Which solvable potential comes closest to a power plus a logarithm?

In the continuum in three dimensions, H = −∇² + V(r) (ħ = 1, mass ½), with V(r) = r² + 15 ln r. With n radial nodes, bound the levels (n = 0, ℓ = 0), (n = 0, ℓ = 1), (n = 1, ℓ = 0) and (n = 1, ℓ = 1) by pointwise comparison with solvable potentials. Errors, in brackets, are relative to the kinetic energy.

Bounds are rounded outwards (lower ones down, upper ones up). Errors and the gap come from the printed numbers.

Let U be V plus the centrifugal term. If U − W ≥ c everywhere, min–max puts each level above c plus W's level, and U − W ≤ c puts it below. Each c is proved in interval arithmetic, for rounded parameters. Only some of the forms tried are listed. On each side the last is the best, leaving aside any that barely improves on a simpler one. Errors are measured from the middle of the node count's interval.

For n = 0, ℓ = 0, U = r² + 15 ln r, and a validated node count gives −4.334 < E < −4.333, with a kinetic energy near 7.81.
- The Coulomb form, W = s(s − 1)/r² − b/r, has the level −b²/(2n + 2s)². With s = 1 and b = 5.55: W = −5.55/r and U − W ≥ 0.22, tightest at r ≈ 0.36. Adding −(5.55/2)² ≈ −7.701 gives E ≥ −7.49 (40%).
- The Pöschl–Teller form, W = α²s(s − 1)/sinh²(αr) − α²b(b + 1) sech²(αr), has the level −α²(b − s − 2n)² if b > s + 2n. With α = 2.1, s = 0.86 and b = 1.96: W = −0.530964/sinh²(2.1r) − 25.585056 sech²(2.1r) and U − W ≥ −0.052, tightest at r ≈ 0.15 and 0.60. Adding −(2.1·1.1)² ≈ −5.336 gives E ≥ −5.39 (14%).
- From below, the search found no gain from moving s away from 1 in the Coulomb form.
- The oscillator form, W = s(s − 1)/r² + b²r², has the level b(4n + 2s + 1). With s = 1 and b = 5.16: W = 26.6256r² and U − W ≤ −16.715, tightest at r ≈ 0.54. Adding 5.16·3 ≈ 15.480 gives E ≤ −1.23 (40%).
- The trigonometric Rosen–Morse form, W = s(s − 1)α²/sin²(αr) − bα cot(αr), has the level −b²/(2n + 2s)² + α²(n + s)² inside a wall at π/α. With α = 2, s = 1.25 and b = 5.96: W = 1.25/sin²(2r) − 11.92 cot(2r) and U − W ≤ −4.075, tightest at r ≈ 0.17 and 0.66. Adding 2.5² − (5.96/2.5)² ≈ 0.567 gives E ≤ −3.50 (11%).
- From above, the search found no gain from moving s away from 1 in the oscillator form.
The gap is 24%. This is how far the two best curves lie from U:
r | 0.12 | 0.25 | 0.46 | 0.75 | 1.1
probability inside r | 2% | 15% | 49% | 85% | 98%
Pöschl–Teller, below | 0.48 | 0.73 | 0.35 | 0.43 | 3.70
trigonometric Rosen–Morse, above | 1.13 | 0.28 | 0.26 | 0.09 | 3.87

For n = 0, ℓ = 1, U = r² + 15 ln r + 2/r², and a validated node count gives 5.127 < E < 5.128, with a kinetic energy near 8.28.
- Coulomb, with s = 2 and b = 11.3: W = 2/r² − 11.3/r and U − W ≥ 11.281, tightest at r ≈ 0.71. Adding −(11.3/4)² ≈ −7.981 gives E ≥ 3.30 (22%).
- Pöschl–Teller, with α = 0.98, s = 1.71 and b = 4.56: W = 1.16602164/sinh²(0.98r) − 24.34959744 sech²(0.98r) and U − W ≥ 12.641, tightest at r ≈ 0.43 and 1.0. Adding −(0.98·2.85)² ≈ −7.801 gives E ≥ 4.84 (3.5%).
- Oscillator, with s = 2 and b = 3.29: W = 2/r² + 10.8241r² and U − W ≤ −9.524, tightest at r ≈ 0.87. Adding 3.29·5 ≈ 16.450 gives E ≤ 6.93 (22%).
- Trigonometric Rosen–Morse, with α = 1.1, s = 2.42 and b = 12.2: W = 4.158044/sin²(1.1r) − 13.42 cot(1.1r) and U − W ≤ 4.607, tightest at r ≈ 1.1. Adding 2.662² − (12.2/4.84)² ≈ 0.733 gives E ≤ 5.34 (2.6%).

For n = 1, ℓ = 0, U = r² + 15 ln r, and a validated node count gives 8.834 < E < 8.835, with a kinetic energy near 8.83.
- Coulomb, with s = 1 and b = 11.3: W = −11.3/r and U − W ≥ 11.281, tightest at r ≈ 0.71. Adding −(11.3/4)² ≈ −7.981 gives E ≥ 3.30 (63%).
- Pöschl–Teller, with α = 1.2, s = 0.81 and b = 4.37: W = −0.221616/sinh²(1.2r) − 33.792336 sech²(1.2r) and U − W ≥ 11.032, tightest at r ≈ 0.16 and 1.2. Adding −(1.2·1.56)² ≈ −3.504 gives E ≥ 7.52 (15%).
- Oscillator, with s = 1 and b = 2.51: W = 6.3001r² and U − W ≤ −4.896, tightest at r ≈ 1.2. Adding 2.51·7 ≈ 17.570 gives E ≤ 12.68 (44%).
- Trigonometric Rosen–Morse, with α = 1.2, s = 1.47 and b = 9.47: W = 0.994896/sin²(1.2r) − 11.364 cot(1.2r) and U − W ≤ 4.772, tightest at r ≈ 0.21 and 1.4. Adding 2.964² − (9.47/4.94)² ≈ 5.110 gives E ≤ 9.89 (12%).

For n = 1, ℓ = 1, U = r² + 15 ln r + 2/r², and a validated node count gives 14.291 < E < 14.292, with a kinetic energy near 9.60.
- Coulomb, with s = 2 and b = 17.6: W = 2/r² − 17.6/r and U − W ≥ 18.591, tightest at r ≈ 1.0. Adding −(17.6/6)² ≈ −8.604 gives E ≥ 9.98 (45%).
- Pöschl–Teller, with α = 0.7, s = 1.67 and b = 7.49: W = 0.548261/sinh²(0.7r) − 31.159149 sech²(0.7r) and U − W ≥ 20.935, tightest at r ≈ 0.40 and 1.6. Adding −(0.7·3.82)² ≈ −7.150 gives E ≥ 13.78 (5.3%).
- Oscillator, with s = 2 and b = 2.13: W = 2/r² + 4.5369r² and U − W ≤ −1.862, tightest at r ≈ 1.5. Adding 2.13·9 ≈ 19.170 gives E ≤ 17.31 (31%).
- Trigonometric Rosen–Morse, with α = 0.87, s = 2.6 and b = 15.7: W = 3.148704/sin²(0.87r) − 13.659 cot(0.87r) and U − W ≤ 9.624, tightest at r ≈ 1.7. Adding 3.132² − (15.7/7.2)² ≈ 5.055 gives E ≤ 14.68 (4.0%).

By these comparisons, the step from (n = 0, ℓ = 1) up to (n = 1, ℓ = 0) is between 2.1 and 5.1, which proves their order.